Branching on symmetry in a 2-RDM bound: 9 electrons in 7 orbitals of Cu(NH)(NH₃)₂

Cu(NH)(NH₃)₂, trigonal planar at the metal. Its heavy atoms lie in the yz plane. Bond lengths in Å: N2–H3 1.02. We keep 9 electrons in 7 localized ROHF/def2-SVP orbitals of the doublet, and freeze the other 48. Filled in the mean field: 1 = sp(N2), 2 = σ(N2–H3), 3 = dxy(Cu), 4 = px(N2). Half filled: 5 = pz(N2). Empty: 6 = s(Cu), 7 = σ*(N2–H3).

H = Σ h_pq E_pq + ½ Σ (pq|rs)(E_pq E_rs − δ_qr E_ps), where E_pq = a_p†a_q + b_p†b_q, and a and b annihilate up and down electrons. Our bounds are for this finite model, defined by these rounded integrals, with h_pq = h_qp, (pq|rs) = (qp|rs) = (rs|pq) and all others zero. Repulsion integrals under 4 were replaced by their mean field. All energies are in millihartree.
h11 = −4658, h22 = −4285, h33 = −3661, h44 = −4060, h55 = −4136, h66 = −2332, h77 = −3323, h12 = −220, h13 = 6, h16 = 478, h17 = 110, h23 = −1, h26 = −62, h27 = −751, h34 = −105, h67 = −93
(11|11) = 699, (11|22) = 457, (11|33) = 397, (11|44) = 580, (11|55) = 581, (11|66) = 334, (11|77) = 472, (22|22) = 749, (22|33) = 238, (22|44) = 521, (22|55) = 527, (22|66) = 235, (22|77) = 679, (33|33) = 1023, (33|44) = 313, (33|55) = 348, (33|66) = 398, (33|77) = 246, (44|44) = 599, (44|55) = 544, (44|66) = 289, (44|77) = 504, (55|55) = 608, (55|66) = 295, (55|77) = 510, (66|66) = 298, (66|77) = 239, (77|77) = 674
(12|12) = 16, (13|13) = 5, (14|14) = 97, (15|15) = 88, (16|16) = 45, (17|17) = 36, (24|24) = 42, (25|25) = 44, (27|27) = 170, (34|34) = 4, (36|36) = 7, (45|45) = 29, (46|46) = 11, (47|47) = 24, (56|56) = 9, (57|57) = 26, (67|67) = 6
(11|12) = −7, (11|16) = −115, (11|17) = −61, (11|26) = 13, (11|27) = 135, (11|34) = 20, (11|67) = 36, (22|12) = 38, (22|16) = −66, (22|17) = 50, (22|26) = 25, (22|27) = 51, (22|34) = 7, (22|67) = 15, (33|12) = −23, (33|16) = 8, (33|17) = −48, (33|26) = −14, (33|27) = 48, (33|34) = −26, (33|67) = 12, (44|12) = 28, (44|16) = −88, (44|26) = 12, (44|27) = 130, (44|34) = 15, (44|67) = 21, (55|12) = 29, (55|16) = −89, (55|26) = 12, (55|27) = 133, (55|34) = 10, (55|67) = 22, (66|12) = −8, (66|16) = −16, (66|17) = −27, (66|27) = 46, (66|67) = 11, (77|12) = 24, (77|16) = −75, (77|17) = 37, (77|26) = 23, (77|27) = 34, (77|34) = 8, (77|67) = 19
(12|17) = 19, (12|27) = 23, (13|14) = 12, (14|24) = 35, (14|46) = −12, (14|47) = 20, (15|25) = 37, (15|56) = −16, (15|57) = 22, (16|17) = 13, (16|26) = −8, (16|27) = −35, (16|34) = −4, (16|67) = −13, (17|27) = −12, (17|67) = −9, (24|47) = 25, (25|56) = −4, (25|57) = 27, (26|27) = 4, (27|34) = 4, (27|67) = 15, (46|47) = −4, (56|57) = −4

We want a narrow window on the energy E of the lowest doublet. Does symmetry help more than further positivity conditions? The variational 2-RDM (two-electron reduced density matrix) lower bound, or bootstrap, is a semidefinite program. Its unknowns are the one- and two-body moments (expectation values), and it minimizes ⟨H⟩ under conditions that the true state meets. The moments that it finds, the minimizer, need not be those of any state. They can be taken real, and averaged over spin rotations and the changes of orbitals' signs that leave H unchanged. For an open shell, averaging over rotations makes the program smaller but the bound weaker. We start with the sum rules ⟨N⟩ = 9, ⟨E_pq N⟩ = 9⟨E_pq⟩ and ⟨S²⟩ = ¾, and with ⟨O†O⟩ ≥ 0 for every O that removes two electrons (the P condition), adds two (Q) or moves one (G). Our plan from the start is to branch on a symmetry. In the first step we compare that with some cheap conditions, and then we set a target for the gap. At each later step we try further conditions, going on to larger ones, up to a limit, if none gains much. We shortlist them by their results, and from that list keep the cheapest that meets the target, or else the cheapest that gains at least two thirds as much as the best.

For orbital 1, say, n1 = E11, m1 = 2 − n1, q1 = n1 − 1, S1 is its spin, and z1, s1 and d1 project on zero, single and double occupation. A configuration lists the number of electrons in each orbital. The upper bound comes from a trial state, here the lowest doublet eigenvector, at −20882.210. Its main configurations, with their weights rounded down, are 2222100 98.5%, 2022102 0.84%, 2122101 0.15%, 1122111 0.10%, 1222110 0.06%, 0222120 0.05%. Numbers are computed in floating point unless they are called proved. Proved bounds are rounded outwards. Unproved energies and gains can be off by 1 in their last digit, as we round them so that they add up. Working uses the printed numbers, an expectation value given without working uses the unrounded moments, and a 0 may be a small number rounded.

Step 1. P, Q and G give −20886.961, which leaves a gap of 4.751. We show a few of the moments, rounded, in units of 10⁻⁴. We mostly pick ones that differ a lot from the trial state's, or that a test below depends on.
moment | meaning | trial state | minimizer
m4 | holes in px(N2) | 8 | 54
q5 | excess electrons in pz(N2) | 0 | 48
s5 | pz(N2) singly occupied | 10000 | 9948
S2·S5 | spin correlation of σ(N2–H3) and pz(N2) | −6 | 19
E72 | an electron from σ(N2–H3) to σ*(N2–H3) | −52 | −66
E72² | a pair from σ(N2–H3) to σ*(N2–H3) | −1832 | −1920
E52E75 | electrons from σ(N2–H3) to pz(N2) and from pz(N2) to σ*(N2–H3) | −489 | −761
Against the trial state, the minimizer changes the terms of H that move no electrons by +4.56. Among the others, it saves most on moving an electron from σ(N2–H3) to σ*(N2–H3) (−1.67), then a pair from σ(N2–H3) to σ*(N2–H3) (−1.50), then a pair from sp(N2) to s(Cu) (−1.30).

To find the numbered tests, we scan thousands of simple inequalities at the minimizer, and pick a few that it breaks, favouring short ones with a large estimated gain.

Erdahl's T2 condition is ⟨O†O + OO†⟩ ≥ 0 for any sum O of products of a creator followed by two annihilators. The three-body terms cancel.
(1) This tests the amplitude for moving an electron from σ(N2–H3) to σ*(N2–H3) with the T2 operators u = E52a7, v = E52a2 and w = E57a7, writing (u,v) for ⟨u†v + vu†⟩.
(u,u) = ⟨½ m2 + ½ n7 + ½ m2q5 − ½ m2n7 − ½ q5n7 − 2 S2·S5⟩ = ½(223) + ½(235) + ½(22) − ½(438) − ½(26) − 2(19) = −30, which is already impossible
(v,v) = ⟨½ − ½ m2 − ½ q5 + z2 + ½ m2q5⟩ = 5000 − ½(223) − ½(48) + 101 + ½(22) = 4976.5
(w,w) = ⟨½ + ½ q5 − ½ n7 + d7 − ½ q5n7⟩ = 5000 + ½(48) − ½(235) + 115 − ½(26) = 5008.5
(u,v) = ⟨−½ E72m2 − ½ E72q5 − ½ E52E75⟩ = −½(8) − ½(−4) − ½(−761) = 378.5
(u,w) = ⟨½ E72n7 + ½ E52E75⟩ = ½(8) + ½(−761) = −376.5
(v,w) = ⟨½ E72²⟩ = ½(−1920) = −960
For O = 15u − v + w, (O,O) = 225(−30) + 4976.5 + 5008.5 − 30(378.5) + 30(−376.5) − 2(−960) = −17495, which is impossible. The trial state gives 5236. Mixing in 17495/22731 ≈ 77% of the trial state would repair it, so alone it can close at most that much of the gap.

T1 is like T2, but for products of three annihilators. Braces limit O to some orbitals. Three sets in braces give the orbitals for each of O's three factors. We can ask that a few orbitals have a positive reduced density matrix, with only the electron numbers and spins that the other orbitals can complete. Its higher moments are new unknowns, shared with any other condition on those orbitals.
A condition's cost is its number of Lagrange multipliers: one for an equation or inequality, and r(r + 1)/2 for each spin block with r rows, which makes 3724 for P, Q and G. Its least eigenvalue is that of its matrix at the current minimizer, in the moments' units, with a row for each distinct product of operators. Its gain is the rise in the bound when we add it and solve again. A density matrix has a row for each allowed state. Higher moments are chosen to make the least eigenvalue as large as possible, even where kept conditions share them.
To search for good orbitals for a type of condition, we estimate the gains of many choices, solve with up to three of the most promising, and list the best. Other candidates may just take the orbitals of a numbered test. In all we solve with 13 conditions, and list 6.
condition | cost | least eigenvalue | gain
(1) alone | 1 | – | 0.320
T2 on {5}†{2,7}{2,7} | 11 | −50 | 0.598
T1 on {2,5,7} | 37 | −48 | 0.558
density matrix of {2,5,7} | 104 | −5.1 | 1.449
T2 on {5,6,7}†{1,2,7}{1,2,7} | 423 | −61 | 1.176
T2 on {2,5,7} | 423 | −61 | 1.147

Now consider symmetry. Every term of H changes the number of electrons in {5} by an even amount, so an eigenstate can be taken to have a definite parity there, which is that of the number of singly occupied orbitals.
{5} is odd in the trial state, which requires −1 + s5 = 0. The minimizer has ⟨−1 + s5⟩ = −10000 + 9948 = −52, which shows that it mixes in the other parity.

We can add the density matrix of such a set with both parities, or branch: solve once with only its even states and once with only its odd ones, and take the lower of the two bounds.
orbitals | both parities | even | odd | gain
{5} | −20886.961 | −20867.971 | −20886.343 | 0.618
As planned, we branch on {5}, which gains less than the best of the conditions above, even though we put a low cap on their cost. Adding all of T1 instead would gain 2.862 at a cost of 6958. The even branch is already above the trial state, so only the odd one needs more work, and its gap is 4.133. We set a target of 1. From now on, a density matrix keeps only the states that can occur in that branch.

Step 2.
moment | meaning | trial state | minimizer
d6 | s(Cu) doubly occupied | 8 | 29
z2 | σ(N2–H3) empty | 85 | 100
S2·S5 | spin correlation of σ(N2–H3) and pz(N2) | −6 | 23
S5·S6 | spin correlation of pz(N2) and s(Cu) | −5 | −30
E72 | an electron from σ(N2–H3) to σ*(N2–H3) | −52 | −63

(2) The spin of pz(N2) can couple to σ(N2–H3) only while that holds one electron, and S2·S5 is −¾ in a singlet and ¼ in a triplet. So S2·S5 ≤ ¼ s2.
⟨¼ s2 − S2·S5⟩ = ¼(14) − 23 = −19.5, which is impossible. The trial state gives 14. So alone it can close at most 19.5/33.5 ≈ 58% of the gap.

(3) The spin of s(Cu) can't pair fully with sp(N2) and pz(N2) at once. They have spin j ≤ 1, and its product with a spin ½ is at least −(j + 1)/2. So S6·(S1 + S5) ≥ −s6.
⟨s6 + S1·S6 + S5·S6⟩ = 16 + (−5) + (−30) = −19, which is impossible. The trial state gives 7.2. So alone it can close at most 19/26.2 ≈ 73% of the gap.

Doublet or quartet limits O to that spin. A triangle inequality says that the probabilities of an occupation pattern on three spin orbitals and of its opposite have a nonnegative sum.
We solve with 19 conditions, and list 11.
condition | cost | least eigenvalue | gain
(2) alone | 1 | – | 0.049
(3) alone | 1 | – | 0.028
density matrix of {2,5} | 4 | −19 | 0.049
density matrix of {2,5,7} | 25 | −11 | 1.292
T2 on {2,5} | 39 | −24 | 0.042
(3) for every choice of orbitals | 105 | – | 0.048
quartet T2 on {1,2,5,6,7}†{1,6}{5,6} | 120 | −26 | 0.524
T1 on {1,2,5,7} | 220 | −65 | 1.204
T1 on {2,7}{1,2,7}{5,6,7} | 259 | −65 | 1.240
quartet T2 on {1,2,6,7} | 300 | −24 | 1.389
all triangle inequalities | 728 | −12 | 0.094
We keep the density matrix of {2,5,7}, and the gap falls to 2.841.

Step 3.
moment | meaning | trial state | minimizer
n6 | electrons in s(Cu) | 35 | 73
z1 | sp(N2) empty | 9 | 25
n6n7 | electrons in s(Cu) times electrons in σ*(N2–H3) | 13 | 87
S1·S5 | spin correlation of sp(N2) and pz(N2) | −3 | −16
E71 | an electron from sp(N2) to σ*(N2–H3) | −5 | −57

(4) An odd number of electrons in pz(N2) leaves a net spin. With Y = q5 and T = 2 S1 − 2 S4 + S5, Y + 2Tz is odd, so its square is at least 1, and averaging over rotations gives 3Y² + 4T² ≥ 3.
⟨Y²⟩ = ⟨1 − s5⟩ = 10000 − 10000 = 0
⟨T²⟩ = ⟨3 s1 + 3 s4 + ¾ s5 − 8 S1·S4 + 4 S1·S5 − 4 S4·S5⟩ = 3(13) + 3(3) + ¾(10000) − 8(2) + 4(−16) − 4(5) = 7448
⟨3Y² + 4T² − 3⟩ = 3(0) + 4(7448) − 30000 = −208, which is impossible. The trial state gives 263. So alone it can close at most 208/471 ≈ 44% of the gap.

We solve with 14 conditions, and list 6.
condition | cost | least eigenvalue | gain
(4) alone | 1 | – | 0.065
density matrix of {1,4,5} | 25 | −1.1 | 0.078
T1 on {1,2,6,7} | 220 | −18 | 0.814
quartet T2 on {1,2,6,7} | 300 | −15 | 0.681
T2 on {2,6,7} | 423 | −16 | 0.252
quartet T2 on {1,5,6}†{1,2,5,6}{2,5,6,7} | 465 | −18 | 0.647
We keep T1 on {1,2,6,7}, and the gap falls to 2.027.

Step 4.
moment | meaning | trial state | minimizer
n6 | electrons in s(Cu) | 35 | 61
z4 | px(N2) empty | 4 | 13
n6n7 | electrons in s(Cu) times electrons in σ*(N2–H3) | 13 | 71
S4·S5 | spin correlation of px(N2) and pz(N2) | 0 | 7
E71 | an electron from sp(N2) to σ*(N2–H3) | −5 | −51
Against the trial state, the minimizer changes the terms of H that move no electrons by +2.43. Among the others, it saves most on moving an electron from sp(N2) to σ*(N2–H3) (−1.26), then a pair from sp(N2) to s(Cu) (−0.68), then a pair from px(N2) to σ*(N2–H3) (−0.59).

(5) W = S4·S6 − 3 S4·S5 vanishes unless px(N2) has an unpaired electron. If only orbital 6 has one too, W ≥ −¾, and if only 5 has, W ≥ −¾. If both have, W is −½ in the quartet and ½ ± ½√13 in the doublets. So, rounding down, W ≥ −(11/8) s4.
⟨(11/8) s4 + S4·S6 − 3 S4·S5⟩ = (11/8)(3) + (−2) − 3(7) ≈ −18.9, which is impossible. The trial state gives 0.1.

T2′ extends T2 by letting each of its two squares add its own single annihilators, on any of the same orbitals, to O.
We solve with 23 conditions, and list 10.
condition | cost | least eigenvalue | gain
density matrix of {4,5,6} | 25 | −1.6 | 0.040
T2 on {4,5} | 39 | −8.0 | 0.038
quartet T2 on {1,5,6} | 45 | −9.5 | 0.121
quartet T2 on {1,2,6}†{5}{1,2,6,7} | 78 | −12 | 0.339
T1 on {5}{1,2,6}{1,6,7} | 126 | −13 | 0.229
density matrices of {1,2,4}, {1,4,5}, {1,5,6} and {4,5,6} | 173 | −1.6 | 0.231
(5) for every choice of orbitals | 210 | – | 0.060
T1 on {1,2,5,7} | 220 | −7.3 | 0.075
T1 on {1,2,4,6,7} | 875 | −11 | 0.440
T2′ on {1,2,6,7}†{5}{1,2,6,7} | 1039 | −29 | 0.998
We keep T2′ on {1,2,6,7}†{5}{1,2,6,7}, and the gap falls to 1.029.

Step 5.
moment | meaning | trial state | minimizer
n6 | electrons in s(Cu) | 35 | 56
z4 | px(N2) empty | 4 | 10
n6n7 | electrons in s(Cu) times electrons in σ*(N2–H3) | 13 | 52
S4·S5 | spin correlation of px(N2) and pz(N2) | 0 | 6
E74² | a pair from px(N2) to σ*(N2–H3) | −311 | −510

(6) The spin of pz(N2) can couple to px(N2) only while that holds one electron. So S4·S5 ≤ ¼ s4.
⟨¼ s4 − S4·S5⟩ = ¼(1) − 6 = −5.75, which is impossible. The trial state gives 0.

We solve with 15 conditions, and list 8.
condition | cost | least eigenvalue | gain
density matrix of {4,5} | 4 | −5.2 | 0.025
T2 on {4,5} | 39 | −6.7 | 0.024
T1 on {6,7}{1,2,4}{1,2,4} | 192 | −2.8 | 0.075
T1 on {1,2,4,7} | 220 | −4.2 | 0.137
quartet T2 on {2,3,5,7} | 300 | −3.4 | 0.021
all triangle inequalities | 728 | −3.0 | 0.021
quartet T2 on {2,3,4,7}†{2,4,5,7}{3,4,5,7} | 820 | −3.4 | 0.028
T1 on {1,2,4,6,7} | 875 | −8.1 | 0.359
We keep T1 on {6,7}{1,2,4}{1,2,4}, and the gap falls to 0.954.

That meets the target. Without branching, the same additions and the density matrix of {5} with both parities would leave 1.316. For comparison, the odd branch would leave 1.765 with all of T1 at a cost of 6958, or 0.043 with all of T2′ at a cost of 74781.

For the member of the multiplet with Sz = S, which S₊ annihilates, instead of the average over rotations, P, Q and G alone would cost 10675 and leave an energy gap of 1.568.

For the conditions that we kept, the Lagrange multipliers write H as a constant plus terms with nonnegative expectation values (a sum-of-squares certificate, too long to print). Rounding them and the trial state, checking in exact arithmetic and rounding the result outwards proves that the even branch is at least −20867.971, and that −20883.165 ≤ E ≤ −20882.209.
Evaluating the certificate in the trial state shows where the remaining gap is, rounded so as to add up: 0.043 in P, 0.088 in Q, 0.320 in G, 0.058 in the density matrix of {2,5,7}, 0.096 in T1 on {1,2,6,7}, 0.281 in T2′ on {1,2,6,7}†{5}{1,2,6,7} and 0.068 in T1 on {6,7}{1,2,4}{1,2,4}. The other condition has under 0.001.